Gap of a frustration-free condensate with 5 modes

N bosons with annihilators a, b, c, d, e have the Hamiltonian H/N, where H = 2B₁†B₁ + 3B₂†B₂ + 3B₃†B₃ + 2B₄†B₄ + B₅†B₅ + 3B₆†B₆ + 3B₇†B₇ + 3B₈†B₈ and
B₁ = a² − e²
B₂ = ab − ae
B₃ = ad − 2b²
B₄ = ad − 2e²
B₅ = 2ae − de
B₆ = 2bd − d²
B₇ = be − c²
B₈ = d² − 2de
Bound the least nonzero level Δ as N → ∞.

All bounds are rounded outwards (lower ones down, upper ones up). The percentage width comes from the printed bounds.

H is a sum of positive terms hᵢⱼ, one for each pair of particles. On monomials in the creation operators it acts by differentiation, and is an integer matrix. Two particles: H = [[4,0,0,−4], [0,5,−12,−8], [0,−6,24,0], [−4,−4,0,20]] on a²,ad,b²,e²; H = [[3,−3,0,0,0], [−3,7,0,0,−2], [0,0,12,−12,0], [0,0,−6,12,−6], [0,−2,0,−12,13]] on ab,ae,bd,d²,de; H = [[3,−6], [−3,6]] on be,c²; and H = 0 on any other pair. So a pair term has norm at most 27.898.

Upper bounds. A condensate φ on which every B vanishes has zero energy. Move one boson to an eigenvector of the weighted sum of ∇B∇Bᵀ/|φ|². That state is an eigenstate of H/N up to an error of order 1/√N, so each nonzero eigenvalue x is at least Δ. For example, by amplitudes a:b:c:d:e,
1:1:1:2:1 has [[16,−12,0,4,−12], [−12,51,−3,−18,0], [0,−3,6,0,−3], [4,−18,0,15,−16], [−12,0,−3,−16,47]]/4, x(64x⁴ − 2160x³ + 22188x² − 70833x + 65664) = 0, so Δ ≤ 1.648.

Lower bounds. H² sums products of pair terms that coincide (≥ 0), share one particle (T) or are disjoint (R ≥ 0). If T + tR ≥ κH for n particles and some fixed t, averaging over the n-subsets of N particles gives T + tR(n − 3)/(N − 3) ≥ κH(N − 2)/(n − 2). For large N the left side is at most H², so Δ ≥ κ/(n − 2). For n = 3, κ is the least generalized eigenvalue away from the zero mode. On the classes of connected states on which H acts:
the 24 states connected to a³: κ = −13.17
a²c,acd,b²c,ce²: H = [[4,0,0,−4], [0,5,−12,−8], [0,−6,24,0], [−4,−4,0,20]], T = [[0,0,0,0], [0,0,0,0], [0,0,0,0], [0,0,0,0]], κ³ = 0, κ = 0
abc,ace,bcd,cd²,cde: H = [[3,−3,0,0,0], [−3,7,0,0,−2], [0,0,12,−12,0], [0,0,−6,12,−6], [0,−2,0,−12,13]], T = [[0,0,0,0,0], [0,0,0,0,0], [0,0,0,0,0], [0,0,0,0,0], [0,0,0,0,0]], κ⁴ = 0, κ = 0
bce,c³: H = [[3,−18], [−3,18]], T = [[36,−216], [−36,216]], κ = 12
That proves nothing.

Lower bounds on Δ as n grows. Knabe's version uses only the n-particle gap ε and the pair term's norm, and the other columns are κ/(n − 2):
n | largest matrix | gap ε of H ≥ | Knabe (ε − 27.898)/(n − 2) | t = 0 | t = 1 | t = 100 | seconds
3 | 24 | 1.497 | none | fails (≈ −13) | fails (≈ −13) | fails (≈ −13) | 0.03
4 | 46 | 3.286 | none | fails (≈ −11) | fails (≈ −6.2) | fails (≈ −6.2) | 0.03
5 | 80 | 6.539 | none | fails (≈ −5.9) | fails (≈ −2.9) | 0.615 | 0.05
7 | 200 | 7.806 | none | fails (≈ −2.2) | fails (≈ −0.44) | 0.976 | 0.2

So 0.976 ≤ Δ ≤ 1.648, a width of 41% of the upper bound. A worst state (uncertified) at n = 7, t = 100 has mean composition 11:11:23:44:11%, against 12.5:12.5:12.5:50.0:12.5% for the best condensate above.